7 to 57 fermions held together by springs and a Gaussian core

N identical fermions move in the three-dimensional continuum at zero total momentum, with H = Σpᵢ²/2m + Σv(rᵢⱼ) over all pairs and v(r) = r² + 8 exp(−(r/0.5)²). Units are ħ = m = 1. They have four spin states. Bound the bottom E of the spectrum when these hold 2 + 2 + 2 + 1, 5 + 4 + 4 + 1, 9 + 9 + 6 + 4 or 17 + 17 + 14 + 9 particles.

Bounds are rounded outwards (lower ones down, upper ones up). Gaps come from the printed numbers.

Pairs. At zero total momentum H is the sum over pairs of ap² + v with a = 2/N (Hall–Post), so an even pair is above that operator's lowest even level, and an odd pair above its lowest odd one. Even pairs outnumber odd ones by at most Σ(column − row) over the Young diagram whose columns are the spin populations.
Stars. H is also half the sum, over each choice of a central particle, of the others moving independently around it in ap² + v with a = 1/(N − 1) (Lévy-Leblond). They must fill its levels by Pauli's rule. Let Fₙ be the sum of the lowest n states; labels such as 1p count the levels within a partial wave. A spin state with n particles then contributes [(N − n)Fₙ + nFₙ₋₁]/2.
Upper bounds come from determinants of oscillator orbitals, the lowest being exp(−r²/2s), filled in the order x, y, z, xx, xy, xz, yy, …. With Q quanta, their internal kinetic energy is (Q + (3/2)(N − 1))/2s, and their potential energy is a sum of Talmi integrals Iₖ, the means of v in the densities r²ᵏ exp(−r²/2s). As v is convex in r², any tangent α + λr² lies below it, and that solvable problem bounds E from the same side (envelope theory).

N = 2 + 2 + 2 + 1. At a = 2/7 the even and odd levels are at least 2.404 and 2.991. The diagram gives 6, so on average at least 7.5 of the 21 pairs are odd, and E ≥ 13.5 × 2.404 + 7.5 × 2.991 ≥ 54.88. At a = 1/6 the lowest states are at or above 2.112 (1s) and 2.470 (1p ×3), so E ≥ 7.5 F₂ + 6 F₁ = 7.5 × 4.582 + 6 × 2.112 ≥ 47.03. The determinant has Q = 3 and ⟨H⟩ = 6/s + (51/4)I₀ + 6I₁ + (9/4)I₂. At s = 0.387, I₀, I₁, … ≈ 2.126, 2.171, 2.767, so ⟨H⟩ ≈ 15.50 + 46.36 and E ≤ 61.86. The tangent at r = 1.11 has α ≈ 0.3433 and λ ≈ 0.7684, so E ≥ 21α + 12√(14λ) ≥ 46.56.

N = 5 + 4 + 4 + 1. At a = 1/7 the even and odd levels are at least 2.041 and 2.351. The diagram gives −7, so at least 49 of the 91 pairs are odd, and E ≥ 42 × 2.041 + 49 × 2.351 ≥ 200.9. At a = 1/13 the lowest states are at or above 1.806 (1s), 1.976 (1p ×3) and 2.282 (1d ×5), so E ≥ 4.5 F₅ + 12.5 F₄ + 4 F₃ + 6.5 F₁ = 4.5 × 10.016 + 12.5 × 7.734 + 4 × 5.758 + 6.5 × 1.806 ≥ 176.5. The determinant has Q = 11 and ⟨H⟩ = 15.25/s + (67/2)I₀ + (173/4)I₁ + 9I₂ + (21/4)I₃. At s = 0.3, I₀, I₁, … ≈ 2.17606, 1.87531, 2.21039, 2.73247, so ⟨H⟩ ≈ 50.83 + 188.24 and E ≤ 239.1. The tangent at r = 1.06 has α ≈ 0.4910 and λ ≈ 0.6425, so E ≥ 91α + 30.5√(28λ) ≥ 174.0.

N = 9 + 9 + 6 + 4. At a = 1/14 the even and odd levels are at least 1.782 and 1.940. The diagram gives −60, so at least 219 of the 378 pairs are odd, and E ≥ 159 × 1.782 + 219 × 1.940 ≥ 708.1. At a = 1/27 the lowest states are at or above 1.602 (1s), 1.685 (1p ×3) and 1.842 (1d ×5), so E ≥ 19 F₉ + 9 F₈ + 11 F₆ + 3 F₅ + 12 F₄ + 2 F₃ = 19 × 15.867 + 9 × 14.025 + 11 × 10.341 + 3 × 8.499 + 12 × 6.657 + 2 × 4.972 ≥ 656.7. The determinant has Q = 36 and ⟨H⟩ = 38.25/s + (1597/16)I₀ + (2623/16)I₁ + (361/16)I₂ + (1149/16)I₃ + (159/8)I₄. At s = 0.234, I₀, I₁, … ≈ 2.3457, 1.7423, 1.8373, 2.1754, 2.5982, so ⟨H⟩ ≈ 163.5 + 769.1 and E ≤ 932.6. The tangent at r = 1.03 has α ≈ 0.6022 and λ ≈ 0.5406, so E ≥ 378α + 76.5√(56λ) ≥ 648.5.

N = 17 + 17 + 14 + 9. At a = 2/57 the even and odd levels are at least 1.589 and 1.668. The diagram gives −327, so on average at least 961.5 of the 1596 pairs are odd, and E ≥ 634.5 × 1.589 + 961.5 × 1.668 ≥ 2612. At a = 1/56 the lowest states are at or above 1.457 (1s), 1.497 (1p ×3), 1.576 (1d ×5), 1.690 (1f ×7) and 1.835 (1g ×9), so E ≥ 40 F₁₇ + 17 F₁₆ + 21.5 F₁₄ + 7 F₁₃ + 24 F₉ + 4.5 F₈ = 40 × 27.493 + 17 × 25.658 + 21.5 × 22.278 + 7 × 20.588 + 24 × 13.828 + 4.5 × 12.252 ≥ 2546. The determinant has Q = 112 and ⟨H⟩ = 98/s + ⟨V⟩. At s = 0.182, ⟨H⟩ ≈ 538.5 + 3234.0 and E ≤ 3773. The tangent at r = 1 has α ≈ 0.7326 and λ ≈ 0.4139, so E ≥ 1596α + 196√(114λ) ≥ 2515.

Summary. The first bound puts every pair in the even level. The gap is between the best lower bound and the upper one, relative to the trial state's kinetic energy.
N | no Pauli rule | parity | stars | envelope | upper bound | gap
2 + 2 + 2 + 1 | 50.48 | 54.88 | 47.03 | 46.56 | 61.86 | 45% (parity)
5 + 4 + 4 + 1 | 185.7 | 200.9 | 176.5 | 174.0 | 239.1 | 75% (parity)
9 + 9 + 6 + 4 | 673.5 | 708.1 | 656.7 | 648.5 | 932.6 | 137% (parity)
17 + 17 + 14 + 9 | 2536 | 2612 | 2546 | 2515 | 3773 | 216% (parity)